Squares of differential operators for a quartic dispersion

(a) On the line, with p = −i d/dx, let H = p⁴ + 2p² + (1/2)x⁴. Enclose E₀, the infimum of ⟨H⟩.
(b) As in (a), with H = p⁴ + 4p² + (1/2)x⁴.

Bounds are rounded outwards (lower ones down, upper ones up). Gaps and percentages come from the rounded numbers as printed.

(a) H is real, so take ψ real. Products are reduced by parts: ∫fψψ′ = −½∫f′ψ², ∫fψ′ψ″ = −½∫f′ψ′² and ∫fψψ″ = ∫(½f″ψ² − fψ′²).

The squares
  ‖ψ″ + (1/3)ψ‖² = ⟨p⁴ − (2/3)p² + 1/9⟩
  (1/2)‖x²ψ − (2/3)ψ‖² = ⟨(1/2)x⁴ − (2/3)x² + 2/9⟩
  (8/3)‖ψ′ + (1/2)xψ‖² = ⟨(8/3)p² + (2/3)x² − 4/3⟩
add up to ⟨H − 1⟩, so E₀ ≥ 1.

Mixing xψ′ into the squares does better:
  ‖ψ″ + (7/10)x²ψ + (7/6)xψ′ + (13/30)ψ‖² = ⟨p⁴ − (7/180)px²p − (61/30)p² + (49/100)x⁴ − (553/300)x² + 487/450⟩
  (1/100)‖x²ψ + (5/3)xψ′ − (1/3)ψ‖² = ⟨(1/36)px²p + (1/100)x⁴ − (17/300)x² + 1/150⟩
  (1/90)‖xψ′‖² = ⟨(1/90)px²p⟩
  (121/30)‖ψ′ + (83/121)xψ‖² = ⟨(121/30)p² + (6889/3630)x² − 83/30⟩
  (4/1815)‖xψ‖² = ⟨(4/1815)x²⟩
These add up to ⟨H − 151/90⟩, so E₀ ≥ 151/90 > 1.677.

The state e^(−x²/3) has ⟨p⁴⟩ = 1/3, ⟨p²⟩ = 1/3 and ⟨x⁴⟩ = 27/16, so E₀ ≤ 1/3 + 2/3 + 27/32 = 59/32 < 1.844.

The state (1 + x²/4)e^(−x²/2) has ⟨p⁴⟩ = 105/332, ⟨p²⟩ = 55/166 and ⟨x⁴⟩ = 537/332, so E₀ ≤ 105/332 + 55/83 + 537/664 = 1187/664 < 1.788.

So 1.677 ≤ E₀ ≤ 1.788, a gap of 6.3% of the height above the least value of H's Weyl symbol (1.76). Numerically (uncertified) E₀ ≈ 1.7622. On the same scale the lower bounds 1.000 and 1.677 miss it by 43% and 4.8%, and the upper bounds 1.844 and 1.788 by 4.6% and 1.5%.

(b) The squares
  ‖ψ″‖² = ⟨p⁴⟩
  (1/2)‖x²ψ − ψ‖² = ⟨(1/2)x⁴ − x² + 1/2⟩
  4‖ψ′ + (1/2)xψ‖² = ⟨4p² + x² − 2⟩
add up to ⟨H − 3/2⟩, so E₀ ≥ 3/2 = 1.5.

Mixing xψ′ into the squares does better:
  ‖ψ″ + (7/10)x²ψ + (7/6)xψ′ + (3/10)ψ‖² = ⟨p⁴ − (7/180)px²p − (53/30)p² + (49/100)x⁴ − (203/100)x² + 57/50⟩
  (1/100)‖x²ψ + (5/3)xψ′ − ψ‖² = ⟨(1/36)px²p + (1/100)x⁴ − (7/100)x² + 2/75⟩
  (1/90)‖xψ′‖² = ⟨(1/90)px²p⟩
  (173/30)‖ψ′ + (104/173)xψ‖² = ⟨(173/30)p² + (5408/2595)x² − 52/15⟩
  (83/5190)‖xψ‖² = ⟨(83/5190)x²⟩
These add up to ⟨H − 23/10⟩, so E₀ ≥ 23/10 = 2.3.

The state e^(−x²/3) has ⟨p⁴⟩ = 1/3, ⟨p²⟩ = 1/3 and ⟨x⁴⟩ = 27/16, so E₀ ≤ 1/3 + 4/3 + 27/32 = 241/96 < 2.511.

The state (1 + x²/4)e^(−x²/2) has ⟨p⁴⟩ = 105/332, ⟨p²⟩ = 55/166 and ⟨x⁴⟩ = 537/332, so E₀ ≤ 105/332 + 110/83 + 537/664 = 1627/664 < 2.451.

So 2.300 ≤ E₀ ≤ 2.451, a gap of 6.2% of the height above the least value of H's Weyl symbol (2.43). Numerically (uncertified) E₀ ≈ 2.4280. On the same scale the lower bounds 1.500 and 2.300 miss it by 38% and 5.3%, and the upper bounds 2.511 and 2.451 by 3.4% and 0.95%.